A strict-correlation bound on the ground state of four electrons hopping on 9 sites of a square lattice

A finite lattice model has four spin-polarized electrons, at most one per site. The sites are A (0,0), B (1,0), C (2,0), D (0,1), E (1,1), F (2,1), G (1,2), H (2,2), J (2,3):

  A B C
  D E F
    G H
      J

The softened Coulomb pair energy 120/√(r² + 1) is rounded to w = 85, 69, 54, 49, 40, 38, 36, 32 at squared distances r² = 1, 2, 4, 5, 8, 9, 10, 13. A trap 17r² around E gives the rounded site energies v = A 34, B 17, C 34, D 17, E 0, F 17, G 17, H 34, J 85. With n_i counting the particles on site i, the Hamiltonian is Ĥ = T + Σ v_i n_i + W, where W is the total repulsion and T hops with amplitude −t = −8 along the bonds AB, AD, BC, BE, CF, DE, EF, EG, FH, GH, HJ. E₀ is its lowest eigenvalue.

Bounds are rounded outwards (lower ones down, upper ones up). Gaps come from the printed numbers.

The pair energies are
   B  C  D  E  F  G  H  J
A 85 54 85 69 49 49 40 32
B    85 69 85 69 54 49 36
C       49 69 85 49 54 38
D          85 54 69 49 40
E             85 85 69 49
F                69 85 54
G                   85 69
H                      85

Upper bounds. Without hopping, a best configuration (list of occupied sites) is ACDH, with repulsion 54 + 85 + 40 + 49 + 54 + 49 = 331 and site energy 119, so E₀ ≤ 450. A trial vector from diagonalizing 126 states gives E₀ ≤ 422.66, with ⟨n⟩ = A 0.64, B 0.22, C 0.74, D 0.40, E 0.35, F 0.18, G 0.60, H 0.67, J 0.19 (rounding makes them total 3.99). Gaps are relative to the 27.34 that hopping gains.

Lower bounds. For any potential u, Ĥ = (T + Σ (v_i + u_i) n_i) + (W − Σ u_i n_i). The first part describes free fermions, and is at least the sum of its lowest filled levels, which are rounded down here. The second is classical, and is at least its minimum over the 126 configurations.
1. Take u = 0. The filled levels sum to −10.89 + 11.25 + 13.22 + 17.00 = 30.58. The classical minimum is 291, at ACGJ. So E₀ ≥ 321.58 (gap 370%).
2. Take u = −v, which leaves bare hopping. The filled levels sum to −21.65 − 12.82 − 7.45 − 3.97 = −45.89. The classical minimum is 331 + 119 = 450, at ACDH (tied with ACGH). So E₀ ≥ 404.11 (gap 68%).
3. Take the mean field of the trial occupations, Σ_{j≠i} w_ij ⟨n_j⟩, rounded and shifted: u = (3, 74, 0, 42, 85, 84, 34, 18, 13). The filled levels sum to 31.16 + 33.84 + 41.47 + 56.65 = 163.12. The classical minimum is 322 − 213 = 109, at BDFJ. So E₀ ≥ 272.12 (gap 551%).
4. Maximize over u, which is Kohn–Sham theory with the strictly correlated functional, and round: u = (43, 60, 41, 62, 86, 61, 62, 46, 0). The filled levels sum to 57.74 + 66.16 + 70.00 + 78.01 = 271.91. The classical minimum is 331 − 192 = 139, at ACDH (tied with ACEH, ACGH, BDFG and BDFJ). So E₀ ≥ 410.91 (gap 43%).

Before u is rounded, mixtures of the free ground states and of the classical minima share one density, A 0.56, B 0.44, C 0.56, D 0.45, E 0.38, F 0.44, G 0.32, H 0.56, J 0.29 (uncertified). The gap of 11.75 has two sources: the trial vector lies 4.67 above step 4's sum of levels and 7.08 above its classical minimum. Eight of the vector's likeliest configurations are
configuration | repulsion W | Σu | W − Σu above its minimum | probability
ACGH | 54 + 49 + 40 + 49 + 54 + 85 = 331 | 192 | 0 | 0.175
ACEH | 54 + 69 + 40 + 69 + 54 + 69 = 355 | 216 | 0 | 0.137
CDGH | 49 + 49 + 54 + 69 + 49 + 85 = 355 | 211 | 5 | 0.087
CDEH | 49 + 69 + 54 + 85 + 49 + 69 = 375 | 235 | 1 | 0.058
ACGJ | 54 + 49 + 32 + 49 + 38 + 69 = 291 | 146 | 6 | 0.046
BDGH | 69 + 54 + 49 + 69 + 49 + 85 = 375 | 230 | 6 | 0.042
ACEJ | 54 + 69 + 32 + 69 + 38 + 49 = 311 | 170 | 2 | 0.041
ABGH | 85 + 49 + 40 + 54 + 49 + 85 = 362 | 211 | 12 | 0.039

Changing the hopping, with u optimized anew and each gap relative to that hopping's gain:
t | E₀ ≥, with u = 0 | E₀ ≥, best u | E₀ ≤ | gap
2 | 340.3 | 442.13 | 447.17 | 178%
5 | 332.6 | 427.14 | 436.41 | 68%
8 | 321.5 | 410.91 | 422.66 | 43%
15 | 290.5 | 371.90 | 386.39 | 23%
50 | 109.7 | 173.95 | 190.38 | 6.3%
200 | −740.7 | −684.47 | −667.44 | 1.5%